Proving the ground-state spin of a seven-site cluster with 15 bonds as the repulsion varies

The seven sites have one orbital each, and the 15 bonds are 1–2–3–4–5–6, 1–3, 1–5, 1–6, 2–4, 2–5, 2–6, 2–7, 3–5, 3–6 and 4–6. The Hamiltonian is H = −t Σ hᵢⱼ + U Σ nᵢ↑nᵢ↓ + V Σ (nᵢ − 1)(nⱼ − 1), where hᵢⱼ = Σσ (c†ᵢσ cⱼσ + h.c.) hops along a bond. Here t = −1 and V = 2 on the bonds, so energies are in units of |t|.

E(S) is the finite model's lowest energy with five electrons and total spin S. Which spin is lowest at each point of 2 ≤ U ≤ 24?

Lower bounds are rounded down, intervals where the spin is proved are rounded inwards, and those that contain a crossing outwards. Percentages come from the printed intervals.

The one-electron levels are −1.785, −1.447, −1 (twice), 0, 0.490 and 4.741, so five free electrons leave an open shell, with one in the two orbitals at −1. Values on a grid prove nothing in between, but each E is a minimum of functions linear in U, and so is concave. It therefore lies above the chord through any two lower bounds, between their points, and below the straight line ⟨H(U)⟩ of any one trial state, whose slope is that state's number of doubly occupied sites. The lower bounds below come from verified Cholesky factorizations (the numbers of multiplets are 490 for S = 1/2, 224 for S = 3/2 and 21 for S = 5/2; 1.1 s in all), and the lines from the lowest state at each point, rounded upwards.

U | E(1/2) ≥ | line above E(1/2) | E(3/2) ≥ | line above E(3/2) | E(5/2) ≥ | line above E(5/2)
2 | −8.8129 | −11.814 + 1.5006U | −8.2604 | −9.9093 + 0.8246U | −4.7122 | −4.7121
3.5 | −7.0993 | −10.0021 + 0.8295U | −7.0881 | −9.6387 + 0.7288U | −4.7122 | −4.7121
3.65 | −6.9774 | −9.8853 + 0.7968U | −6.9798 | −9.591 + 0.7155U | −4.7122 | −4.7121
4 | −6.7101 | −9.6396 + 0.7324U | −6.7353 | −9.4575 + 0.6806U | −4.7122 | −4.7121
5 | −6.0564 | −8.9479 + 0.5784U | −6.1174 | −8.8472 + 0.546U | −4.7122 | −4.7121
6 | −5.5492 | −8.1829 + 0.439U | −5.6587 | −7.8735 + 0.3692U | −4.7122 | −4.7121
8 | −4.8910 | −6.8074 + 0.2396U | −5.1836 | −6.3726 + 0.1487U | −4.7122 | −4.7121
12 | −4.3969 | −5.0374 + 0.0534U | −4.8322 | −5.4726 + 0.0534U | −4.7122 | −4.7121
16 | −4.2380 | −4.7095 + 0.0295U | −4.6771 | −5.1282 + 0.0282U | −4.7122 | −4.7121
24 | −4.0833 | −4.3868 + 0.0127U | −4.5312 | −4.8141 + 0.0118U | −4.7122 | −4.7121

The lines above E(3/2) from U = 8 and 12 meet at U ≈ 9.444, at a height of −4.9683. The nearest rival chord, under E(1/2), is at −4.7126 there and clears both ends too, so S = 3/2 on that whole interval. Between U = 2 and 3.5, the chord under E(3/2) minus the line −11.814 + 1.5006U above E(1/2) goes from 0.5524 to −0.5262, which gives S = 1/2 from 2 up to 2.768. Between U = 3.65 and 3.5, the chord under E(1/2) minus the line −9.591 + 0.7155U above E(3/2) goes from 0.002025 to −0.01255, which gives S = 3/2 from 3.65 down to 3.63. Between U = 16 and 12, the chord under E(3/2) minus the line −4.7121 above E(5/2) goes from 0.0350 to −0.1201, which gives S = 5/2 from 16 down to 15.10. The points were chosen one at a time, each near the middle of a stretch that was still open, skipping any where the two lowest E(S) nearly tie numerically at both ends. Using every interval's chords and the lines from its two ends, they decide this much:

point added | proved | share of the range left open
2 and 24 | S = 1/2 on (2, 2.41); S = 5/2 on (22.94, 24) | 93%
12 | S = 1/2 on (2, 2.47); S = 3/2 on (10.88, 14.23); S = 5/2 on (16.79, 24) | 50%
8 | S = 1/2 on (2, 2.55); S = 3/2 on (7.43, 14.23); S = 5/2 on (16.79, 24) | 34%
4 | S = 1/2 on (2, 2.74); S = 3/2 on (3.94, 4.11) and (7.05, 14.23); S = 5/2 on (16.79, 24) | 30%
6 | S = 1/2 on (2, 2.74); S = 3/2 on (3.94, 4.24) and (5.49, 14.23); S = 5/2 on (16.79, 24) | 23%
16 | S = 1/2 on (2, 2.74); S = 3/2 on (3.94, 4.24) and (5.49, 14.75); S = 5/2 on (15.1, 24) | 13%
5 | S = 1/2 on (2, 2.74); S = 3/2 on (3.94, 14.75); S = 5/2 on (15.1, 24) | 7.0%
3.5 | S = 1/2 on (2, 3.58); S = 3/2 on (3.73, 14.75); S = 5/2 on (15.1, 24) | 2.3%
3.65 | S = 1/2 on (2, 3.61); S = 3/2 on (3.63, 14.75); S = 5/2 on (15.1, 24) | 1.7%

The doublet and the quartet cross somewhere in 3.61 ≤ U ≤ 3.63. At U = 3.65 their lines' slopes are 0.7968 and 0.7155, so raising U favours the quartet. The quartet and the sextet cross somewhere in 14.75 ≤ U ≤ 15.10. At U = 16 their lines' slopes are 0.0282 and 0, so raising U favours the sextet.